Jaynes–Cummings–Hubbard model on the comb at filling 1/2

Each site of the infinite comb (a backbone of A sites, each with one B site hanging from it) holds any number of photons a, and one two-level atom with lowering operator σ, so that n = a†a + σ†σ counts excitations. An A site (1/2 of all) has 2 backbone bonds and 1 tooth bond, and a B site has 1 tooth bond.
H = −Σ_backbone K_ij − ¼ Σ_tooth K_ij + Σ u_i, with K_ij = a_i†a_j + h.c. and u = −10σ†σ − 20(a†σ + σ†a).
Bound e, the lowest energy per site at mean density ⟨n⟩ = 1/2.

Bounds and percentage ranges are rounded outwards (lower ends down, upper ends up), and the tail's coefficients down. Gaps and other percentages come from the printed numbers.

Anderson's bound writes H as a sum of overlapping cluster Hamiltonians h, each at least its lowest level. A chemical potential handles the density: replacing u by v = u + 25.6n shifts e by 12.8. Each h conserves N = Σ n, so small N can be diagonalized (levels at or near the minimum are rounded down, to certified floors). For the tail of large N, h is bounded by a sum of one-site floors, since ±K_ij ≤ n_i + n_j, and a tangent to the lower polariton, −5 − √(25 + 400n), gives u ≥ −392/23 − (200/23)n.
A backbone bond has h = −K₁₂ + (4/9)(v₁ + v₂). On |σ, σ⟩, |a, σ⟩, |a, a⟩, |aσ, 0⟩, |a², 0⟩ (symmetrized) it is [208/15, −(80/9)√2, 0, 0, 0; −(80/9)√2, 824/45, −(80/9)√2, −1, 0; 0, −(80/9)√2, 1024/45, 0, −2; 0, −1, 0, 824/45, −(80/9)√2; 0, 0, −2, −(80/9)√2, 1024/45]. For N = 0…2 the lowest levels are 0, −0.3987, −0.145. For whole n the floor is (749/115)n − 7.5749 ≥ 5n − 7.5749 on each end, so h ≥ 5N − 15.1498, which is at least −0.1498 from N = 3 on.
A tooth bond, from A to B, has h = −¼K₁₂ + (1/9)v₁ + v₂. For N = 0…4 the lowest levels are 0, −0.1055, −0.035, 1.893, 4.025, and none is below 6.264 from there to N = 11. For whole n the floor is (749/460)n − 392/207 ≥ 1.6n − 392/207 on A and 16.654n − 392/23 ≥ 1.6n − 392/23 on B, so h ≥ 1.6N − 18.938, which is at least 0.262 from N = 12 on.
So e ≥ −12.8 + 1/2 × (−0.3987) + 1/2 × (−0.1055) ≥ −13.053.

Trial states bound e from above. The best Gutzwiller product of one-site states that was found has probabilities P(0), P(1), … ≈ 0.483, 0.516, 0.001, <0.001, … with |⟨a⟩| = 0.34 and |⟨σ⟩| = 0.40 on A, and 0.518, 0.482, <0.001, … with |⟨a⟩| = 0.31 and |⟨σ⟩| = 0.39 on B. From its unrounded amplitudes, on-site energy −12.794 and hopping −0.144 give e ≤ −12.938. Products of clusters of 2 and 1 sites, holding 1/2 of the backbone bonds, give −12.947. Matrix-product states of bond dimension 2, 4, 8 and 12 give −12.960, −12.961, −12.961 and −12.961.

In the table, a cluster's bonds first have equal weights within a class, each with its share of its ends. Then each u, n and bond gets its own weight. The chemical potential is optimized for every entry. Sectors up to the listed N (lower for a row's smaller clusters) are certified one by one, on symmetric states, which hold the lowest level by Perron–Frobenius. A star is all the bonds at one site. An asterisk means that the tail's floor is reached, so a higher N could do better. Gaps from the reweighted bounds to −12.961 are relative to T = 0.169, the size of the hopping energy in the matrix-product state.
clusters | sites | N ≤ | states in the largest sector | e ≥ (equal) | e ≥ (reweighted) | gap | seconds
bonds | 2, 2 | 18 | 72 | −13.052 | −13.052 | 54% | 0.3
pairs of adjacent bonds of one class + tooth bonds | 3, 2 | 19 | 742 | −13.009 | −13.005* | 26% | 0.9
stars | 4 | 24 | 19073 | −12.984 | −12.984 | 14% | 4
sections 2 sites long | 4 | 24 | 18520 | −13.012 | −13.012 | 30% | 2

Once averaged over the lattice's symmetries, a state has the same ⟨n⟩, ⟨u⟩ and ⟨K⟩ throughout each class, and reweighting exploits that. The optimum of the equally weighted stars has these uncertified averages:
part | averages | its best share of the class's u or K
α: 1 A site of degree 3 | ⟨n⟩ = 0.54, ⟨u⟩ = −13.81 | 0.55
β: 2 A sites of degree 1 | ⟨n⟩ = 0.49, ⟨u⟩ = −12.48 | 0.45
γ: 1 B site of degree 1 | ⟨n⟩ = 0.48, ⟨u⟩ = −12.36 | 1.00
2 backbone bonds α–β | ⟨K⟩ = 0.32 | 1.00
1 tooth bond α–γ | ⟨K⟩ = 0.26 | 1.00
After reweighting, ⟨u⟩ = −13.30 on A sites, ⟨u⟩ = −12.28 on B sites, ⟨K⟩ = 0.32 on backbone bonds and ⟨K⟩ = 0.26 on tooth bonds. Leaving the weights of n or of u unoptimized gives −12.984 or −12.984. With all weights free, also making equivalent sites agree on every P(n) up to n = 4 adds nothing visible. At the reweighted optimum (−12.984) the 4-site cluster has N = 2 and 3 with weights 0.96 and 0.04. Thus −12.984 ≤ e ≤ −12.961, and the Gutzwiller bound is too high by 13% to 28% of T.

With the hopping scaled by s, using reweighted pairs of adjacent bonds of one class + tooth bonds:
s | e ≥ | Gutzwiller e ≤
1/4 | −12.854 | −12.838
1/2 | −12.902 | −12.869
3/4 | −12.953 | −12.903
5/4 | −13.061 | −12.975
3/2 | −13.119 (limited by the tail) | −13.014
2 | −13.245 | −13.098
As e is concave in s, the true hopping energy at s = 1 is at least (−13.245 + 12.961)/1 = −0.284 and at most (−12.961 + 12.854)/0.75 < −0.142.